Intermediate Hamiltonians for a double Gaussian well

In the continuum in three dimensions, H = −∇² + V(r) (ħ = 1, mass ½), with V(r) = −15e^(−r²) + 100e^(−4r²). Bound the lowest level E with ℓ = 0, by splitting off a solvable Coulomb Hamiltonian H₀ and projecting the rest on N functions. Errors, in brackets, are relative to the binding energy.

Bounds are rounded outwards (lower ones down, upper ones up), and the Sturmians' κ and Z in the safe direction. Errors come from the printed numbers.

Write H = H₀ + W with W > 0. By Cauchy–Schwarz, W ≥ Σ|i⟩(B⁻¹)ᵢⱼ⟨j| for any N functions, where Bᵢⱼ = ⟨i|1/W|j⟩. Bazley takes H₀'s lowest eigenstates, so the levels are bounded below by those of an N×N matrix, but capped at the first level of H₀ that is left out. Ritz's upper bound uses ⟨i|W|j⟩ in place of B⁻¹. Integrals and eigenvalues are enclosed in interval arithmetic, and errors are measured from the middle of a validated node count's interval. The tables give that matrix's lowest eigenvalue, the cap, and the resulting bounds.

For ℓ = 0, −0.2042 < E < −0.2041. The base potential −4.4/r leaves W = 4.4/r − 15e^(−r²) + 100e^(−4r²). H₀'s levels begin −4.84, −1.21 and −121/225, and its first two reduced radial functions are r e^(−11r/5) and (1 − 11r/10)r e^(−11r/10). In the first, ⟨1/W⟩ ≈ 0.419539, whose inverse 2.38357 replaces ⟨W⟩ ≈ 31.4460. For N = 2, with normalized functions, B ≈ [[0.419539, −0.174601], [−0.174601, 0.688882]] and B⁻¹ ≈ [[2.66464, 0.675368], [0.675368, 1.62280]].
N | matrix's lowest | cap | lower | Ritz
1 | −2.456 | −1.21 | −2.46 (1100%) | 26.7 (13200%)
2 | −2.341 | −121/225 | −2.35 (1050%) | −0.041 (80%)
3 | −2.3002 | −0.3025 | −2.31 (1030%) | −0.044 (78%)
4 | −2.282 | −0.1936 | −2.29 (1020%) | −0.051 (75%)
6 | −2.267 | −121/1225 | −2.27 (1010%) | −0.053 (74%)

The deeper base −7/r, tuned for N = 6, has the levels −49/4, −49/16 and −49/36. In its lowest state, ⟨1/W⟩ ≈ 0.0414315, whose inverse 24.1362 replaces ⟨W⟩ ≈ 65.3185. For N = 2, with normalized functions, B ≈ [[0.0414315, −0.0470703], [−0.0470703, 0.317836]] and B⁻¹ ≈ [[29.0187, 4.29756], [4.29756, 3.78273]].
N | matrix's lowest | cap | lower | Ritz
1 | 11.89 | −49/16 | −3.07 (1400%) | 53.1 (26100%)
2 | −0.3581 | −49/36 | −1.37 (571%) | 0.089 (144%)
3 | −0.3662 | −49/64 | −0.766 (275%) | −0.083 (59%)
4 | −0.3664 | −0.49 | −0.490 (140%) | −0.087 (57%)
6 | −0.3664 | −1/4 | −0.367 (80%) | −0.088 (57%)
The cap sets the lower bound on E at N = 1, 2, 3 and 4.

Bound Coulomb states are not complete, but the Sturmians Sₙ, which are r e^(−κr) times Laguerre polynomials orthonormal in the weight 1/r, are. With a base −Z/r, they make H₀ + κ² diagonal, with entries 2κ(n + 1) − Z for n = 0, 1, …. Projecting W on Sₙ/r then proves E ≥ −κ² if that diagonal plus B⁻¹ is positive, and no omitted entry is negative. Any Z ≥ 4.1 keeps W positive, and Z is taken about as large as the omitted entries allow. The Ritz column uses its own κ, at which −κ² is its result. For N = 1, κ = 1.114 and Z = 4.45 give the entries −2.222 and 0.006, and B⁻¹ ≈ 2.22428 lifts the first to 0.0023. For N = 2, κ = 0.858 and Z = 5.14 give the entries −3.424, −1.708 and 0.008. Then B ≈ [[0.2870308, −0.04517299], [−0.04517299, 0.1635179]], and the sum [[0.218305, 1.00621], [1.00621, 4.68551]] has determinant 0.010.
N | κ | Z | lower | Sturmian Ritz | time
1 | 1.114 | 4.45 | −1.25 (512%) | none found | 0.1 s
2 | 0.858 | 5.14 | −0.737 (261%) | none found | 0.3 s
3 | 0.747 | 5.8 | −0.559 (174%) | none found | 0.4 s
4 | 0.669 | 6.6 | −0.448 (119%) | none found | 0.6 s
6 | 0.591 | 8.2 | −0.350 (71%) | none found | 0.8 s
From below, six Sturmians beat the best result with six bound states.